Two biased qubits with ZZ coupling, and one mode with transverse coupling

With Pauli matrices X, Y, Z and an untruncated oscillator a, in units of a's quantum,
H = 0.25(X₁ + X₂) + Z₁ + Z₂ + Z₁Z₂ + a†a + (0.8X₁ + 0.4X₂)(a + a†).
Bound the ground energy E from below, by sums of squares and by constraints on the ground state's moments.

Bounds are rounded outwards (lower ones down, upper ones up). Gaps and percentages come from the printed numbers.

H is real. A Ritz state with up to 12 quanta gives E ≤ −2.45286469, which is S ≈ 1.08 below the uncoupled level at −1.368. Dropping the square A†A with A = 0.8X₁ + 0.4X₂ + a leaves −0.8 + 0.25(X₁ + X₂) + Z₁ + Z₂ − 0.64X₁X₂ + Z₁Z₂, so E ≥ −2.6695, a gap of 0.20 S.

Any other squares A†A may be dropped too, if what remains acts on the qubits alone. Letting A combine a, a† and qubit operators of the same symmetry gives −2.4588, closing 97% of that gap. Further terms in A, the best pair first, with the runners-up in brackets:
X₁a and X₁a†: −2.45302, 99.9% closed (in their place, the pair with X₂a would reach about −2.45488 and that with Y₁Y₂a −2.45621).

Pruned and rounded, such a certificate is H = R + Σ Qᵢⱼvᵢ†vⱼ, with Q positive semidefinite and given by its lower triangle:
v = (X₁, X₂, iX₁Y₂, iY₁X₂, Y₁Y₂, Z₁X₂, iZ₁Y₂, a, a†),
Q = [0.658; 0.274, 0.324; 0.062, 0.192, 0.14; 0.065, 0.2, 0.144, 0.153; −0.041, 0.139, 0.121, 0.126, 0.122; −0.047, 0.162, 0.14, 0.147, 0.139, 0.164; −0.059, −0.18, −0.13, −0.136, −0.113, −0.132, 0.124; 0.795, 0.318, 0.064, 0.067, −0.06, −0.07, −0.06, 0.967; 0.005, 0.082, 0.064, 0.067, 0.06, 0.07, −0.06, 0, 0.033].
Expanding reproduces H's terms with oscillators, here up to adjoints:
X₁a: 0.795 + 0.005 = 0.8
X₂a: 0.318 + 0.082 = 0.4
a†a: 0.967 + 0.033 = 1
iX₁Y₂a: −0.064 + 0.064 = 0
iY₁X₂a: −0.067 + 0.067 = 0
Y₁Y₂a: −0.06 + 0.06 = 0
Z₁X₂a: −0.07 + 0.07 = 0
iZ₁Y₂a: 0.06 − 0.06 = 0
What remains is R = −1.718 − 0.27X₁ + 0.434Z₁ + 0.25X₂ + 0.484Z₂ − 0.548X₁X₂ − 0.166X₁Z₂ + 0.118Y₁Y₂ + 0.13Z₁X₂ + 0.352Z₁Z₂, whose lowest eigenvalue gives E ≥ −2.503. This short version closes 77% of the first gap.

Allowing every A that is linear in the oscillator is the same as minimizing ⟨H⟩ over moments of degree 2 with all ⟨A†A⟩ ≥ 0, and gives −2.45286494. An eigenstate also has ⟨[H, O]⟩ = 0.
A ground state has ⟨O†[H, O]⟩ ≥ 0 as well, since O cannot lower its energy. One case limits the fourth moment:
O = a²: ⟨1.6X₁a†²a + 0.8X₂a†²a + 2a†²a²⟩ ≤ 0.

In the table O runs over the products whose commutator fits the degree, and ⟨Oᵢ†[H, Oⱼ]⟩ is a positive matrix. A row keeps the bound from a subset of its constraints if that came out higher.
constraints | moments | lower bound | gap/S | time
degree 2: squares | 51 | −2.45286494 | 2.3e-7 | 20 ms
and [H, O] | 51 | −2.45286476 | 6.5e-8 | 20 ms
and O†[H, O] | 51 | −2.45286475 | 5.6e-8 | 50 ms
degree 4: squares alone | 125 | −2.45286494 | 2.3e-7 | 40 ms
and O†[H, O] for O = a² | 125 | −2.45286484 | 1.4e-7 | 50 ms
and [H, O] | 125 | −2.45286475 | 5.6e-8 | 60 ms
and O†[H, O] | 125 | −2.45286475* | 5.6e-8 | 0.3 s
*Proved, but the solver was too inaccurate to tell whether these constraints give more.
Squares of degree 4 alone gain nothing, as their quartic terms cannot cancel. The solver's residuals are bounded with the ground state's ‖aᵏψ‖ ≤ 1.2ᵏ, which follows from taking those powers for O. Maximizing ⟨H⟩ under the last row's constraints gives E ≤ −2.452825 with no trial state.

With ⟨H⟩ held below the Ritz bound, the sixth row encloses these moments of the equal mixture of ground states:
moment | first row's optimum (uncertified) | proved
⟨X₁⟩ | −0.942 | [−0.9423, −0.9422]
⟨Z₁⟩ | −0.220 | [−0.2198, −0.2197]
⟨X₂⟩ | −0.838 | [−0.8381, −0.8380]
⟨Z₂⟩ | −0.482 | [−0.4821, −0.4819]
⟨Z₁Z₂⟩ | −0.084 | [−0.0844, −0.0843]
⟨X₁a⟩ | −1.040 | [−1.0397, −1.0395]
⟨X₂a⟩ | −0.935 | [−0.9347, −0.9346]
⟨a²⟩ | 1.206 | [1.2055, 1.2056]
⟨a†a⟩ | 1.189 | [1.1894, 1.1895]